Delsarte–Yudin and Cohn–Woo three-point bounds for 99 particles on the sphere S¹⁰ with the long-range repulsion −r^(3/2)

N = 99 classical particles lie on the unit sphere in ℝ¹¹, and r is the chord between two. The energy E sums −r^(3/2) over all 4851 pairs, and E₀ is its minimum.

Bounds are rounded outwards (lower ones down, upper ones up). The percentages that pairs and triples leave or close come from the printed bounds.

With t = x·y = 1 − r²/2, a pair has f(t) = −(2 − 2t)^(3/4). The zonal polynomials of S¹⁰ are P₁ = t, P₂ = (11t² − 1)/10, P₃ = (13t³ − 3t)/10, P₄ = (65t⁴ − 26t² + 1)/40, P₅ = (17t⁵ − 10t³ + t)/8, … By the addition theorem, each structure factor S_k = 1 + (2/99) Σ_pairs P_k(t) is a sum of squares. For h = Σ c_k P_k,
E = 4900.5 c₀ − 49.5 h(1) + Σ_pairs (f − h) + 49.5 Σ_(k≥1) c_k S_k,
so E₀ ≥ 4900.5 c₀ − 49.5 h(1) if h ≤ f and c₁, c₂, … ≥ 0.

Where should h touch f? The uniform moments are ⟨t^j⟩ = 0, 1/11, 0, 3/143, 0, … If S₁ to S_m vanished, a particle's 98 partners would have Σ t^j = 99⟨t^j⟩ − 1 = −1, 8, −1, 14/13, −1, … up to j = m. Rule m, the Gauss or Radau quadrature for these sums, puts w partners at each root t of a polynomial. As f's derivatives are nonnegative, its Hermite interpolant there is an h ≤ f. Each has c_k ≥ 0, and proves E₀ ≥ 49.5 Σ w f. The last column is the rule's own 1 + Σ w P_(m+1)(t), which no real configuration can make negative. All entries are calculated from the unrounded t and w.
m | polynomial | t (w) | f(t) | lower bound | S_(m+1)
1 | 98t + 1 | −0.010 (98) | −1.695 | −8220.8 | −8.8
2 | (t + 1)(97t − 7) | −1 (7.53), 0.072 (90.47) | −2.828, −1.590 | −8174.3 | −8.4
3 | 87t² + 10t − 7 | −0.347 (41), 0.232 (57) | −2.103, −1.380 | −8160.384 | −0.52
4 | (t + 1)(91t² + 6t − 7) | −1 (0.46), −0.312 (43.98), 0.246 (53.56) | −2.828, −2.062, −1.360 | −8160.042 | 0.97
At m = 5, 26t³ + 65t² + 4t − 5 has a root outside (−1, 1). Rule 4 has S₆ = 2.4, S₇ = 0.29, S₈ = 1.0, S₉ = 0.65, S₁₀ = 1.6, and nothing negative up to k = 18, so by duality those degrees add nothing.

For an explicit h of degree 4, round the nodes to −1, −0.3, −0.3, 0.2, 0.2 (doubled where h is tangent). Calculated unrounded and shown to 6 decimals, f's divided differences are
order 0: −2.828427, −2.047529, −2.047529, −1.422624, −1.422624
order 1: 1.115569, 1.181267, 1.24981, 1.33371
order 2: 0.093854, 0.137088, 0.167798
order 3: 0.036028, 0.061421
order 4: 0.02116
h = −2.828427 + 1.115569(t + 1) + 0.093854(t + 1)(t + 0.3) + 0.036028(t + 1)(t + 0.3)² + 0.02116(t + 1)(t + 0.3)²(t − 0.2)
= −1.68184 + 1.261423t + 0.159328t² + 0.065653t³ + 0.02116t⁴
= −1.666912 + 1.276573 P₁ + 0.152539 P₂ + 0.050502 P₃ + 0.013022 P₄.
Here f − h = (t + 1)(t + 0.3)²(t − 0.2)² f⁽⁵⁾(ξ)/120 ≥ 0, h(1) = −0.174276 and E₀ ≥ −8160.08.

Could real particles follow rule 4? Call its shells A, B, C. The polynomials ℓ_a = Σ ℓ_ak P_k that are 1 on shell a and 0 on the others are 0.0163 + 0.0769 P₁ + 1.0606 P₂, 0.4046 − 1.9618 P₁ − 2.3664 P₂, 0.5791 + 1.8849 P₁ + 1.3058 P₂. Sums of their products would be uniform averages, so a pair in shell c, at t, would carry 99 Σ ℓ_ak ℓ_bk P_k(t)/n_k − ℓ_a(1)δ_bc − ℓ_b(1)δ_ac triangles with the other sides a and b, where n_k = 1, 11, 65 counts harmonics. The table uses the unrounded t and ℓ, and takes each triangle on one of its sides.
ab on c | Gram determinant | count
AA on A | −4 | −0.621
AB on A | −1.722 | 2.113
AC on A | −0.568 | −2.03
BB on A | −0.39 | −9.905
BC on A | −0.004 | 51.769
CC on A | −0.243 | 3.823
BB on B | 0.647 | 13.297
BC on B | 0.792 | 29.783
CC on B | 0.743 | 23.235
CC on C | 0.848 | 33.452
The count is negative for AA on A, AC on A and BB on A. The count is positive, although a negative determinant forbids the triangle, for AB on A, BC on A and CC on A.

For three distinct particles x, y, z let u = x·y, v = x·z, p = y·z − uv and q = (1 − u²)(1 − v²). The zonal polynomials of the azimuths about x become Q₀ = 1, Q₁ = p, Q₂ = (10p² − q)/9, Q₃ = (4p³ − pq)/3, Q₄ = (56p⁴ − 24p²q + q²)/33, Q₅ = (224p⁵ − 140p³q + 15pq²)/99, … Averaged over triples, M_k[i, j] = 97⟨u^i v^j Q_k⟩ + ⟨u^(i+j) (1 − u²)^k⟩ is positive semidefinite, by the same addition theorem, and the Gram determinant requires q ≥ p². A semidefinite program adds this up to total degree D, and interval arithmetic verifies its bound.
D | moments | nearest shells t (w) with w > 0.06, uncertified | lower bound | seconds
8 | 40 | −1 (0.2), −0.93 (0.3), −0.31 (44), 0.25 (53.4) | −8160.016 | 0.9
10 | 66 | …, −0.82 (0.7), −0.31 (40), −0.17 (4.7), 0.25 (52.4), 0.53 (0.1) | −8159.991 | 1.1
12 | 101 | …, −0.84 (0.1), −0.54 (4.1), −0.28 (40.7), 0.07 (2.9), 0.26 (50) | −8159.974 | 2.7
14 | 146 | …, −0.54 (3.3), −0.3 (38.2), −0.11 (4), 0.15 (6.9), 0.26 (45.3) | −8159.965 | 4.1
16 | 203 | …, −0.51 (4.6), −0.34 (8.7), −0.26 (31.8), 0.15 (5.9), 0.26 (46.8) | −8159.963 | 13
At D = 14 and 16 the partners aren't all resolved into sharp shells. Each t is a group's mean, and the rms spread about the means is 0.02 and 0.02.

The best of 111 numerical descents has, numerically, 99 inequivalent sites, with t from −0.705 to 0.423. Its verified energy gives −8159.963 ≤ E₀ ≤ −8159.811. Random positions average −8084.29, so the correlation energy (the amount that the upper bound saves) is 75.52. Pairs alone leave 0.31% of the correlation energy. Triples close 11.3% of that at D = 8, 22.1% at D = 10, 29.4% at D = 12, 33.3% at D = 14 and 34.2% at D = 16, leaving 0.20%.

At D = 10 the gain over pairs (uncertified) falls to 88% without M₀, 11% without M₁, 26% without M₂ and 25% without M₃. It stays above 95% without any one of q ≥ p², M₄ and M₅. At D = 16, S₁ to S₆ are 0, 0, 0, 0.031, 1.1, 2.0 in the relaxed optimum (where 0 means under 10⁻⁴) and 7.2×10⁻¹¹, 1.3×10⁻⁵, 0.0014, 0.042, 1.5, 1.4 in the trial. On the trial, the certificate's slack comes from penalized triangles (37%), M₃ (34%), M₄ (15%), M₂ (10%) and smaller terms (4%).